Testing eight moments of two boson modes

The a are boson annihilation operators. Does any state have these means?
  (a) ⟨a₁a₂⟩ = −0.02, ⟨a₁†a₁⟩ = 0.66, ⟨a₂†a₂⟩ = 0.66, ⟨a₂†a₁³⟩ = 0, ⟨a₁†²a₁²⟩ = 0.32, ⟨a₂†²a₁²⟩ = 0.32, ⟨a₁†a₁²a₂⟩ = 0, ⟨a₁†a₂†a₁a₂⟩ = 0.02
  (b) ⟨a₁a₂⟩ = 0.3, ⟨a₁†a₁⟩ = 0.9, ⟨a₂†a₂⟩ = 0.1, ⟨a₂†a₁³⟩ = −0.4, ⟨a₁†²a₁²⟩ = 0.46, ⟨a₂†²a₁²⟩ = 0.14, ⟨a₁†a₁²a₂⟩ = 0.5, ⟨a₁†a₂†a₁a₂⟩ = 0.1
  (c) ⟨a₁a₂⟩ = 0.5, ⟨a₁†a₁⟩ = 0.8, ⟨a₂†a₂⟩ = 0.2, ⟨a₂†a₁³⟩ = 0.1, ⟨a₁†²a₁²⟩ = 0.5, ⟨a₂†²a₁²⟩ = −0.4, ⟨a₁†a₁²a₂⟩ = 0.1, ⟨a₁†a₂†a₁a₂⟩ = 0.1
  (d) ⟨a₁a₂⟩ = −0.1, ⟨a₁†a₁⟩ = 1.05, ⟨a₂†a₂⟩ = 0.6, ⟨a₂†a₁³⟩ = 0, ⟨a₁†²a₁²⟩ = 0.8, ⟨a₂†²a₁²⟩ = 0.4, ⟨a₁†a₁²a₂⟩ = 0, ⟨a₁†a₂†a₁a₂⟩ = 0.2

(a) For A = x₁·a₁†² + x₂·a₁†a₂ + x₃·a₂†a₁ with real x, every state has ⟨A†A⟩ = xᵀMx ≥ 0. Here Mᵢⱼ is the real part of ⟨Oᵢ†Oⱼ⟩, for the operators O in A. The given means are real, so the adjoint of each operator has the same mean:
  M₁₁ = 2 + 4⟨a₁†a₁⟩ + ⟨a₁†²a₁²⟩; M₁₂ = 2⟨a₁a₂⟩ + ⟨a₁†a₁²a₂⟩; M₁₃ = ⟨a₂†a₁³⟩
  M₂₂ = ⟨a₂†a₂⟩ + ⟨a₁†a₂†a₁a₂⟩; M₂₃ = ⟨a₂†²a₁²⟩
  M₃₃ = ⟨a₁†a₁⟩ + ⟨a₁†a₂†a₁a₂⟩
With the given numbers, M = [[4.96, −0.04, 0], [−0.04, 0.68, 0.32], [0, 0.32, 0.68]]. No principal 2 × 2 minor is negative. Completing squares,
  25xᵀMx = (1/17)(8x₂ + 17x₃)² + (1/124)(124x₁ − x₂)² + (27883/2108)x₂².

No square has a negative coefficient, which proves nothing by itself. But the means are those of (1 + 4a₁† + 4a₂† − a₁†a₂† − 2a₁†² − 2a₂†²)|0⟩, of squared norm 50.

(b) With the given numbers, M = [[6.06, 1.1, −0.4], [1.1, 0.2, 0.14], [−0.4, 0.14, 1]]. Completing squares,
  50xᵀMx = (1/10)(55x₁ + 10x₂ + 7x₃)² + (1/2)(x₁ − 117x₃)² − (33997/5)x₃².

The squared forms are independent, so a negative coefficient makes xᵀMx negative for some x, and no state has these means. For example, A = a₂†a₁ − 4a₁†a₂ + a₁†² demands 2 − 16⟨a₁a₂⟩ + 5⟨a₁†a₁⟩ + 16⟨a₂†a₂⟩ − 8⟨a₂†²a₁²⟩ + 2⟨a₂†a₁³⟩ + 17⟨a₁†a₂†a₁a₂⟩ − 8⟨a₁†a₁²a₂⟩ + ⟨a₁†²a₁²⟩ ≥ 0, but 2 − 16·0.3 + 5·0.9 + 16·0.1 − 8·0.14 + 2·(−0.4) + 17·0.1 − 8·0.5 + 0.46 = −0.46.

(c) With the given numbers, M = [[5.7, 1.1, 0.1], [1.1, 0.3, −0.4], [0.1, −0.4, 0.9]]. Completing squares,
  10xᵀMx = (1/3)(11x₁ + 3x₂ − 4x₃)² + (1/33)(47x₁ + 11x₃)² − (553/11)x₁².

No state has these means: A = −a₂†a₁ − 4a₁†a₂ + a₁†² demands 2 − 16⟨a₁a₂⟩ + 5⟨a₁†a₁⟩ + 16⟨a₂†a₂⟩ + 8⟨a₂†²a₁²⟩ − 2⟨a₂†a₁³⟩ + 17⟨a₁†a₂†a₁a₂⟩ − 8⟨a₁†a₁²a₂⟩ + ⟨a₁†²a₁²⟩ ≥ 0, but 2 − 16·0.5 + 5·0.8 + 16·0.2 + 8·(−0.4) − 2·0.1 + 17·0.1 − 8·0.1 + 0.5 = −0.8.

(d) With the given numbers, M = [[7, −0.2, 0], [−0.2, 0.8, 0.4], [0, 0.4, 1.25]]. Completing squares,
  20xᵀMx = (1/25)(8x₂ + 25x₃)² + (4/35)(35x₁ − x₂)² + (2332/175)x₂².

The means pass, and are those of (−1 + a₁† + 2a₂† + 2a₁†a₂† − 2a₁†² − a₂†²)|0⟩, of squared norm 20.